Consistent marginals for the spin-3/2 Ising chain with single-ion anisotropy, a field along z and a field along x

Each site n ∈ ℤ has a spin Sₙ of length 3/2 (ħ = 1), and

H = Σₙ [SˣₙSˣₙ₊₁ + 2 (Sᶻₙ)² − 2.25 (Sᶻₙ + Sˣₙ)].

Bound the ground-state energy per site, e, by requiring a cluster's density matrix to look translation invariant.

Gaps and percentages come from the printed, rounded numbers, unless stated otherwise.

On S₁S₂S₃, sharing each term equally among its copies gives

K = (1/2) (Sˣ₁Sˣ₂ + Sˣ₂Sˣ₃) + (2/3) [(Sᶻ₁)² + (Sᶻ₂)² + (Sᶻ₃)²] − (3/4) (Sᶻ₁ + Sᶻ₂ + Sᶻ₃ + Sˣ₁ + Sˣ₂ + Sˣ₃),

whose translates add up to H. The lowest of the 64 levels of K is −2.6626. So e ≥ −2.663 (bounds are verified and rounded outwards). Averaged over translations, the true state has the same reduced density matrix (marginal) on S₁S₂ and S₂S₃, and minimizing ⟨K⟩ under that condition raises the bound to −1.919. To see what matters, each row below requires one more operator to have the same mean on all its copies in the cluster. Each was picked for its gain and simplicity, from up to 13 tried at that step.

operator | copies' means in the previous optimal density matrix | e ≥ | part of the full gain so far | lost if only this row is dropped (from unrounded values)
Sˣₙ | 1.40, −1.27, 1.40 | −1.952 | 96% | 95%
(Sᶻₙ)² | 0.378, 0.432, 0.378 | −1.946 | 96% | 4%
Sᶻₙ | 0.482, 0.410, 0.482 | −1.923 | 99.5% | 3%

The multipliers of these conditions add terms that cancel between translates. Rounded, they give the certificate

K′ = 0.5 Sˣ₁Sˣ₂ + 0.5 Sˣ₂Sˣ₃ + 0.35 (Sᶻ₁)² + 1.3 (Sᶻ₂)² + 0.35 (Sᶻ₃)² − 0.45 Sᶻ₁ − 1.35 Sᶻ₂ − 0.45 Sᶻ₃ − 0.55 Sˣ₁ − 1.15 Sˣ₂ − 0.55 Sˣ₃.

The lowest of the 64 levels of K′ is −1.9416. So e ≥ −1.942. The last row's −1.923 uses the multipliers before rounding, and the full −1.919 uses all the conditions, in separate certificates.

On S₁…S₄, equal shares give −2.114, and equal marginals on S₁S₂S₃ and S₂S₃S₄ give −1.889.

operator | copies' means in the previous optimal density matrix | e ≥ | part of the full gain so far | lost if only this row is dropped (from unrounded values)
Sˣₙ | 1.05, 0.11, 0.11, 1.05 | −1.928 | 83% | 29%
(Sᶻₙ)² | 0.373, 0.429, 0.429, 0.373 | −1.922 | 85% | 14%
Sᶻₙ | 0.494, 0.422, 0.422, 0.494 | −1.899 | 96% | 13%
SˣₙSˣₙ₊₁ | −0.777, −0.700, −0.777 | −1.892 | 99% | 3%

Rounded, the multipliers of these conditions give

K″ = 0.25 Sˣ₁Sˣ₂ + 0.5 Sˣ₂Sˣ₃ + 0.25 Sˣ₃Sˣ₄ + 0.25 (Sᶻ₁)² + 0.75 (Sᶻ₂)² + 0.75 (Sᶻ₃)² + 0.25 (Sᶻ₄)² − 0.25 Sᶻ₁ − 0.875 Sᶻ₂ − 0.875 Sᶻ₃ − 0.25 Sᶻ₄ − 0.25 Sˣ₁ − 0.875 Sˣ₂ − 0.875 Sˣ₃ − 0.25 Sˣ₄.

The lowest of the 256 levels of K″ is −1.90205. So e ≥ −1.903. The last row's −1.892 uses the multipliers before rounding, and the full −1.889 uses all the conditions, in separate certificates.

Matrix-product states of bond dimension χ give e ≤ −1.855 (χ = 2) and −1.858 (χ = 4 to 32). The best product state found has −1.8147, so the correlation energy is about 0.0433. The table's three lower bounds impose no condition, equal means for the terms of H, and equal marginals. The gap from the third to −1.858 is given relative to the correlation energy.

cluster | states | no condition | terms of H | marginals | gap | time
S₁S₂ | 16 | −2.005 | −2.005 | −2.005 | 339% | 0.02 s
S₁S₂S₃ | 64 | −2.663 | −1.923 | −1.919 | 141% | 0.07 s
S₁…S₄ | 256 | −2.114 | −1.892 | −1.889 | 72% | 3 s

Hence −1.889 ≤ e ≤ −1.858. The lower bound comes from the marginals on S₁…S₄, by a separate certificate that is not printed. On S₁…S₄, operators outside H close 9% of the gap left at −1.892.

uncertified mean | optimum on 3 spins | on 4 | trial state
SˣₙSˣₙ₊₁ | −0.801 | −0.763 | −0.617
(Sᶻₙ)² | 0.405 | 0.412 | 0.409
Sᶻₙ | 0.454 | 0.455 | 0.460
Sˣₙ | 0.403 | 0.412 | 0.455

The optimum has entropy under 0.01 bits on S₁S₂S₃ but 0.61 on S₁S₂, a drop that no translation-invariant state can have. On S₁…S₄ the drop is 0.63 bits.

With coefficient g on O = Sˣₙ, equal marginals within S₁S₂S₃ and freshly optimized trial states with χ ≤ 16 give:

g | e ≥ | e ≤ | product state | gap | ⟨O⟩ at the optimum | in the trial state
−0.5625 | −1.6442 | −1.6149 | −1.6100 | 598% | 0.040 | 0.033
−1.125 | −1.6809 | −1.6447 | −1.6383 | 566% | 0.094 | 0.076
−2.25 | −1.919 | −1.858 | −1.8147 | 141% | 0.403 | 0.455
−3.375 | −2.7436 | −2.7383 | −2.6918 | 11% | 1.029 | 1.043
−4.5 | −4.06609 | −4.06578 | −4.05792 | 3.9% | 1.274 | 1.274